Dicke model of 20 + 50 + 4 qubits

Qubits with Pauli matrices X, Y, Z form groups of N = 20, 50 and 4, and Σₛ sums over group s. They couple to an untruncated mode through q = a + a† and yₛ = ΣₛXᵢ/√Nₛ. In units of a's quantum,
H = a†a + 0.25Σ₁Zᵢ + 0.5Σ₂Zᵢ + 0.75Σ₃Zᵢ + 0.25qy₁ + 0.5qy₂ + 0.4qy₃.
Enclose the ground energy E over all spin sectors, and ⟨q²⟩.

Bounds are rounded outwards (lower ones down, upper ones up), and product states' energies are rounded up. Gaps come from the printed numbers.

With |A|² = A†A, a†a = |a − a†|²/4 + q²/4 − 1/2, so the commuting coordinates x = (q, y₁, y₂, y₃) have the potential xᵀKx/4, with K = [1, 0.5, 1, 0.8; 0.5, 0, 0, 0; 1, 0, 0, 0; 0.8, 0, 0, 0]. The qubits' splittings are Δ = 0.5, 1, 1.5. If each group were an oscillator (Holstein–Primakoff), the squared frequencies would be the eigenvalues of diag(1, 0.5, 1, 1.5)(K + diag(0, 0.5, 1, 1.5)), so z⁴ − 4.5z³ + 4.4775z² + 0.48125z − 0.52125 = 0 and z ≈ −0.335, 0.342, 1.55, 2.94. A negative root means that ⟨X⟩ = 0 is unstable at large N, so there is no estimate. A product state with ⟨X⟩ = 0.897, 0.788, 0.924, and each mode in its best Gaussian state, gives E ≤ −39.2526. Ritz's method on 3185 permutation-symmetric states about it gives E ≤ −39.3051, a gain of C ≈ 0.0525.

From below, subtract |A|²/4 for one operator A on each mode and each qubit, as if the ground state were a Gaussian in x.
For a: A = (a − a†) + 0.895q + 0.668y₁ + 0.764y₂ + 0.625y₃. Its commutator leaves (0.895 − 1)/2 = −0.0525.
For a qubit of group 1: A = −icY + 1.063(X − y₁/√20) + (0.147q + 0.676y₁ − 0.188y₂ − 0.159y₃)/√20. Its own X has the weight 1.063 + (0.676 − 1.063)/20 = 1.04365, so c = 0.5/1.04365 ≈ 0.47909 makes the commutator supply 0.25Z. In the sum over the group, Σ(X − y/√N)² = N − y² and its cross terms cancel, so the group costs 20(c² + 1.063²)/4 ≤ 6.7975.
For a qubit of group 2: A = −icY + 1.275(X − y₂/√50) + (0.373q − 0.419y₁ + 0.991y₂ − 0.236y₃)/√50. Its own X has the weight 1.275 + (0.991 − 1.275)/50 = 1.26932, so c = 1/1.26932 ≈ 0.787823, and the cost is 50(c² + 1.275²)/4 ≤ 28.0787.
For a qubit of group 3: A = −icY + 1.981(X − y₃/√4) + (0.189q − 0.22y₁ − 0.147y₂ + 1.857y₃)/√4. Its own X has the weight 1.981 + (1.857 − 1.981)/4 = 1.95, so c = 1.5/1.95 ≈ 0.76923, and the cost is 4(c² + 1.981²)/4 ≤ 4.5161.
Let W's rows be the linear forms in x that end each A. What is left of K is
K + diag(0, 1.063², 1.275², 1.981²) − WᵀW = [0.002516, 0.000635, 0.001996, 0.001053; 0.000635, 0.002808, −0.000375, −0.00036; 0.001996, −0.000375, 0.002895, −0.000537; 0.001053, −0.00036, −0.000537, 0.00431].
That is positive semidefinite, with the nonzero pivots 0.0025, 0.0026, 0.0010, 0.0013, so E ≥ −0.0525 − 6.7975 − 28.0787 − 4.5161 = −39.4448.

With more digits, and with parts of W left out:
restriction | lower bound | gap/C | time
no x in the mode's A (adiabatic) | −39.753 | 8.5 | 20 ms
W diagonal | −40.592 | 25 | 20 ms
no q in the qubits' A | −39.500 | 3.7 | 30 ms
no y in the mode's A | −39.750 | 8.5 | 20 ms
no restriction | −39.4337 | 2.4 | 30 ms

Re-optimized squares give H + 0.01q² ≥ −38.6546 and H − 0.01q² ≥ −40.3069. Subtracting E ≤ −39.3051 and dividing shows 65.05 ≤ ⟨q²⟩ ≤ 100.18 in the ground state, where a's vacuum has 1.

With one thing changed, and C taken afresh in each row:
change | product state's ⟨X⟩ | its energy | oscillator estimate | E | gap/C
mode–qubit couplings × 0.25 | 0, 0, 0 | −33.0000000 | −33.0149779 | [−33.0149712, −33.0149667] | 3.0e-4
× 0.5 | 0, 0, 0 | −33.00000 | −33.06915 | [−33.06894, −33.06881] | 0.0019
× 0.75 | 0.433, 0.291, 0.497 | −33.081 | unstable | [−33.331, −33.284] | 0.23
× 1.5 | 0.983, 0.958, 0.988 | −71.193 | unstable | [−71.290, −71.205] | 7.1
× 2 | 0.995, 0.987, 0.996 | −121.3742 | unstable | [−121.4326, −121.3791] | 11
each N × 4 | 0.897, 0.788, 0.924 | −157.010 | unstable | [−157.191, −157.062] | 2.5
each N × 20 | 0.897, 0.788, 0.924 | −785.053 | unstable | [−785.234, −785.105] | 2.5